A one-dimensional mixture of four Bose gases and one Fermi gas with contact repulsion

Spinless particles fill an infinite line, with ħ = 1, total density 1 and pair potentials λc δ(x − x′). We bound the ground-state energy per particle, E, at λ = 0.05, 0.1, 1 and 10.

Species | Density | Mass | c with A | c with B | c with C | c with D | c with E
A (boson) | 0.3 | 1 | 6 | 4 | 0 | 4 | 1
B (boson) | 0.1 | 2 | 4 | 6 | 1 | 1 | 0
C (boson) | 0.2 | 4 | 0 | 1 | 3 | 2 | 1
D (boson) | 0.2 | 0.5 | 4 | 1 | 2 | 4 | 5
E (fermion) | 0.2 | 0.5 | 1 | 0 | 1 | 5 | –

Bounds on E and e(γ) are rounded outwards (lower ones down, upper ones up). Gaps come from the printed numbers.

A Lieb–Liniger gas of density n, inverse mass μ and coupling g has the energy density μn³e(γ)/2, with γ = g/(μn). Here e rises from γ at weak coupling to π²/3, and is enclosed from its integral equation, at the unrounded γ. The lowest state of any symmetry is bosonic, so this is a lower bound for any set of species that share μ and g. Split H into such pieces, where the μ's of those that hold a species add to at most its 1/mass, and the g's of those that hold a pair to at most its λc. The pieces' energies add to a lower bound. Like fermions never meet, so their coupling counts as ∞.

λ | Piece | n | μ | g | γ | e(γ) ≥ | Energy
0.05 | ABD | 0.6 | 0.16 | 0.05 | 0.521 | 0.3786 | 0.00654
0.05 | ADE | 0.7 | 0.11 | 0.05 | 0.649 | 0.4542 | 0.00857
0.05 | CDE | 0.6 | 0.087 | 0.05 | 0.958 | 0.6183 | 0.00581
0.05 | AB | 0.4 | 0.28 | 0.15 | 1.34 | 0.7949 | 0.00712
0.05 | AD | 0.5 | 0.445 | 0.05 | 0.225 | 0.1827 | 0.00508
0.05 | BC | 0.3 | 0.0584 | 0.05 | 2.85 | 1.312 | 0.00103
0.05 | B | 0.1 | 0.0016 | 0.05 | 313 | 3.248 | 3×10⁻⁶
0.05 | C | 0.2 | 0.1046 | 0.05 | 2.39 | 1.178 | 0.00049
0.05 | E | 0.2 | 1.803 | ∞ | ∞ | 3.289 | 0.02372
So E ≥ 0.0583. Unused coupling: AD 0.05, CD 0.05, DE 0.15.
0.1 | ABD | 0.6 | 0.17 | 0.1 | 0.980 | 0.6295 | 0.01156
0.1 | ADE | 0.7 | 0.18 | 0.1 | 0.794 | 0.5337 | 0.01648
0.1 | CDE | 0.6 | 0.14 | 0.1 | 1.19 | 0.7290 | 0.01102
0.1 | AB | 0.4 | 0.28 | 0.3 | 2.68 | 1.264 | 0.01133
0.1 | AD | 0.5 | 0.363 | 0.1 | 0.551 | 0.3968 | 0.00900
0.1 | BC | 0.3 | 0.0475 | 0.1 | 7.02 | 2.044 | 0.00131
0.1 | B | 0.1 | 0.0025 | 0.1 | 400 | 3.257 | 4×10⁻⁶
0.1 | C | 0.2 | 1/16 | 0.1 | 8.00 | 2.146 | 0.00054
0.1 | E | 0.2 | 1.68 | ∞ | ∞ | 3.289 | 0.02210
So E ≥ 0.0833. Unused coupling: AD 0.1, CD 0.1, DE 0.3.
1 | ABD | 0.6 | 0.36 | 1 | 4.63 | 1.705 | 0.0663
1 | ADE | 0.7 | 0.5 | 1 | 2.86 | 1.313 | 0.1126
1 | CDE | 0.6 | 0.25 | 0.985 | 6.57 | 1.991 | 0.0538
1 | AB | 0.4 | 0.139 | 3 | 54.0 | 3.059 | 0.0136
1 | DE | 0.4 | 0.889 | 1.015 | 2.85 | 1.313 | 0.0374
1 | A | 0.3 | 0.001 | 1 | 3330 | 3.285 | 0.00004
1 | B | 0.1 | 0.001 | 2 | 20000 | 3.288 | 2×10⁻⁶
1 | E | 0.2 | 0.361 | ∞ | ∞ | 3.289 | 0.0047
So E ≥ 0.288. Unused coupling: AD 2, BC 1, CC 2.015, CD 1.015, CE 0.015, DE 2.
10 | ABD | 0.6 | 0.035 | 2 | 95.2 | 3.155 | 0.0119
10 | ADE | 0.7 | 0.965 | 10 | 14.8 | 2.564 | 0.4243
10 | CDE | 0.6 | 0.25 | 10 | 66.7 | 3.101 | 0.0837
10 | DE | 0.4 | 0.75 | 18 | 60.0 | 3.081 | 0.0739
10 | B | 0.1 | 0.465 | 58 | 1250 | 3.279 | 0.0008
10 | E | 0.2 | 0.035 | ∞ | ∞ | 3.289 | 0.0005
So E ≥ 0.595. Unused coupling: AA 48, AB 38, AD 28, BC 10, BD 8, CC 20, CD 10, DE 12.

From above, a group of species shares one Lieb–Liniger wavefunction, with μ averaged over its particles and g over its pairs. Groups that overlap are independent, and add the mean field λc n n′ for each two of their species. Separate domains divide the line; n is then the density inside one, and its energy is weighted by its share.

λ | Group | Domain (share) | n | μ | g | γ | e(γ) ≤ | Energy
0.05 | ABD | 1 (1) | 0.6 | 1.25 | 19/90 | 0.281 | 0.2233 | 0.03015
0.05 | C | 1 (1) | 0.2 | 0.25 | 0.15 | 3.00 | 1.353 | 0.00135
0.05 | E | 1 (1) | 0.2 | 2 | ∞ | ∞ | 3.290 | 0.02632
Mean field adds 0.02000, so E ≤ 0.0779.
0.1 | ABD | 1 (1) | 0.6 | 1.25 | 19/45 | 0.563 | 0.4041 | 0.05455
0.1 | C | 1 (1) | 0.2 | 0.25 | 0.3 | 6.00 | 1.919 | 0.00192
0.1 | E | 1 (1) | 0.2 | 2 | ∞ | ∞ | 3.290 | 0.02632
Mean field adds 0.04000, so E ≤ 0.1228.
1 | A | 1 (0.66) | 5/11 | 1 | 6 | 13.2 | 2.496 | 0.0774
1 | C | 1 (0.66) | 10/33 | 0.25 | 3 | 39.6 | 2.983 | 0.0068
1 | E | 1 (0.66) | 10/33 | 2 | ∞ | ∞ | 3.290 | 0.0604
1 | B | 2 (0.34) | 5/17 | 0.5 | 6 | 40.8 | 2.991 | 0.0065
1 | D | 2 (0.34) | 10/17 | 2 | 4 | 3.40 | 1.453 | 0.1006
Mean field adds 0.2103, so E ≤ 0.462.
10 | A | 1 (0.38) | 15/19 | 1 | 60 | 76.0 | 3.124 | 0.2921
10 | C | 1 (0.38) | 10/19 | 0.25 | 30 | 228 | 3.233 | 0.0224
10 | B | 2 (0.32) | 5/16 | 0.5 | 60 | 384 | 3.256 | 0.0079
10 | E | 2 (0.32) | 0.625 | 2 | ∞ | ∞ | 3.290 | 0.2570
10 | D | 3 (0.3) | 2/3 | 2 | 40 | 30.0 | 2.894 | 0.2572
So E ≤ 0.837.

Method | λ = 0.05 | λ = 0.1 | λ = 1 | λ = 10
E ≥, pieces of one species (0.04 s per λ) | 0.0397 | 0.0481 | 0.085 | 0.099
E ≥, pieces of up to two species (0.2 s) | 0.0533 | 0.0728 | 0.214 | 0.348
E ≥, pieces of up to three species (0.2 s) | 0.0583 | 0.0833 | 0.288 | 0.595
E ≥, pieces of up to four species (0.2 s) | 0.0583 | 0.0833 | 0.288 | 0.595
E ≥, pieces of up to five species (0.2 s) | 0.0583 | 0.0833 | 0.288 | 0.595
E ≤, all independent | 0.0788 | 0.1262 | 0.866 | 7.900
E ≤, one group | 1.9740 | 1.9740 | 1.974 | 1.974
E ≤, all apart | 0.2245 | 0.3296 | 1.018 | 1.581
E ≤, best grouping | 0.0779 | 0.1228 | 0.462 | 0.837
best gap/upper bound | 25% | 32% | 38% | 29%